The Ising ferromagnet in a field on a three-dimensional net with coordination 5 and 6, from its Lee–Yang zeros

The infinite net has sites A, B and C in each cell (r₁,r₂,r₃). The bonds are A–A(0,0,1), A–B, A–B(1,0,0), A–C(0,0,−1), B–B(0,0,1), B–C, B–C(0,−1,0), C–C(0,0,1) and their translates, where a bare letter means cell 0. Relative to all spins up, each bond of unlike spins has weight u = e^(−2βJ) = 2/3, and each down spin z = e^(−2βh) = 1/2. Bound p = lim (ln Z)/N per site.

Bounds are rounded outwards (lower ones down, upper ones up), and the table's gaps come from the printed numbers.

By Lee and Yang all zeros lie at z = e^(iθ), so p is the mean of g(x) = ½ ln(1/4 + (1/2)x) over x = 2 − 2cos θ in [0, 4], and g's derivatives alternate in sign. The cluster expansion p = Σ bₖzᵏ gives cₖ = ⟨cos kθ⟩ = −k bₖ, and then ⟨x⟩ = 2 − 2c₁, ⟨x²⟩ = 6 − 8c₁ + 2c₂, and so on.

A cell has two sites of coordination 5 and one site of coordination 6, eight bonds, no triangles and eight four-rings. Expanding the density of down spins on Weitz's tree of self-avoiding walks gives, per cell of three sites:
3b₁ = 2u⁵ + u⁶, so c₁ = −256/2187
3b₂ = 3u⁸ + 4u⁹ − 3u¹⁰ − 4u¹¹ − (3/2)u¹², so c₂ ≈ −0.07418
3b₃ = 6u¹¹ + 18u¹² − 8u¹³ − 39u¹⁴ − (34/3)u¹⁵ + 18u¹⁶ + 14u¹⁷ + (10/3)u¹⁸, so c₃ ≈ −0.05139
3b₄ = u¹² + 2u¹³ + 15u¹⁴ + 68u¹⁵ + (1/2)u¹⁶ − 244u¹⁷ − 155u¹⁸ + 232u¹⁹ + (501/2)u²⁰ − 6u²¹ − 104u²² − 52u²³ − (35/4)u²⁴, so c₄ ≈ −0.04349
3b₅ = u¹⁴ + 6u¹⁵ + 16u¹⁶ + 58u¹⁷ + 224u¹⁸ + 86u¹⁹ − 1204u²⁰ − 1430u²¹ + 1644u²² + 3096u²³ − 66u²⁴ − (11968/5)u²⁵ − 1194u²⁶ + 380u²⁷ + 554u²⁸ + 198u²⁹ + (126/5)u³⁰, so c₅ ≈ −0.03696
3b₆ = 4u¹⁶ + 8u¹⁷ + 35u¹⁸ + 90u¹⁹ + 253u²⁰ + 702u²¹ + 271u²² − 5310u²³ − 9525u²⁴ + 8158u²⁵ + 28130u²⁶ + (13234/3)u²⁷ − (63909/2)u²⁸ − 21310u²⁹ + 11545u³⁰ + 17646u³¹ + 4116u³² − (10894/3)u³³ − 2798u³⁴ − 764u³⁵ − 77u³⁶, so c₆ ≈ −0.03271
The next cₖ are about −0.0287, −0.0254.

For k = 0, 1, …, the moments mₖ = ⟨xᵏ⟩ begin 1, 4886/2187, 3607462/531441, then about 22.7242, 79.6911, 287.188. The means of (4 − x)xᵏ begin 3862/2187, 1141730/531441, then about 4.42807, 11.2058, 31.5764. These means, and the rules and series below, use the unrounded cₖ.

A Gauss, Radau or Lobatto rule replaces the spectrum by a few weighted nodes with the same moments up to order K, fixing none, one or both ends of x's range as nodes. The others are the roots of a polynomial that is orthogonal under the weight which vanishes at those ends. The rule integrates a Hermite interpolant of g, whose remainder has one sign, so rules with a node at 0 give lower bounds and the others upper bounds.
K = 1: Lobatto gives 0.4415 g(0) + 0.5585 g(4) ≈ −0.306 + 0.226, so p ≥ −0.080.
   Gauss gives g(2.234), so p ≤ 0.157.
K = 2: Radau gives 0.2647 g(0) + 0.73530 g(3.0384) ≈ −0.1835 + 0.2098, so p ≥ 0.026.
   Radau gives 0.6344 g(1.217) + 0.3656 g(4) ≈ −0.048 + 0.148, so p ≤ 0.100.
K = 3: Lobatto gives 0.1809 g(0) + 0.5376 g(2.061) + 0.2815 g(4) ≈ −0.125 + 0.066 + 0.114, so p ≥ 0.055.
   Gauss, from the roots of x² − 4.2068x + 2.6104, gives 0.4515 g(0.7566) + 0.5485 g(3.450) ≈ −0.105 + 0.187, so p ≤ 0.082.
K = 4: Radau, from the roots of x² − 5.071x + 5.236, gives 0.1327 g(0) + 0.41752 g(1.443) + 0.44974 g(3.6276) ≈ −0.0920 − 0.0060 + 0.1629, so p ≥ 0.064.
   Radau, from the roots of x² − 3.207x + 1.394, gives 0.3440 g(0.5185) + 0.43315 g(2.688) + 0.22281 g(4) ≈ −0.1161 + 0.1010 + 0.0903, so p ≤ 0.076.

Gaps are relative to the last row's midpoint, p ≈ 0.0710.
K | p ≥ | p ≤ | gap/p
5 | 0.0685 | 0.0728 | 6.1%
6 | 0.0699 | 0.0718 | 2.7%
7 | 0.07054 | 0.07132 | 1.1%
8 | 0.07079 | 0.07114 | 0.49%
These rules and 8 exact moments took 2 s. Up to K = 1 the lower rules don't beat the trivial p ≥ 0. The cluster expansion begins with about 0.05853 + 0.009273 + 0.002141 + 0.0006795 ≈ 0.07062. Over a range of z, until the bounds grow wide, K = 8 gives:
z | p ≥ | p ≤
1/10 | 0.012094 | 0.012095
1/4 | 0.031900 | 0.031902
1/2 | 0.07079 | 0.07114
3/4 | 0.116 | 0.127

The magnetization is M = ⟨(3/4)/(1/4 + (1/2)x)⟩. That function's derivatives have the opposite signs, so the K = 8 rules swap sides and give 0.8210 ≤ M ≤ 0.8269. Using only |cₖ| ≤ 1 beyond order 8 would leave a gap of 0.00079 in p, 2.3 times the one in the row K = 8.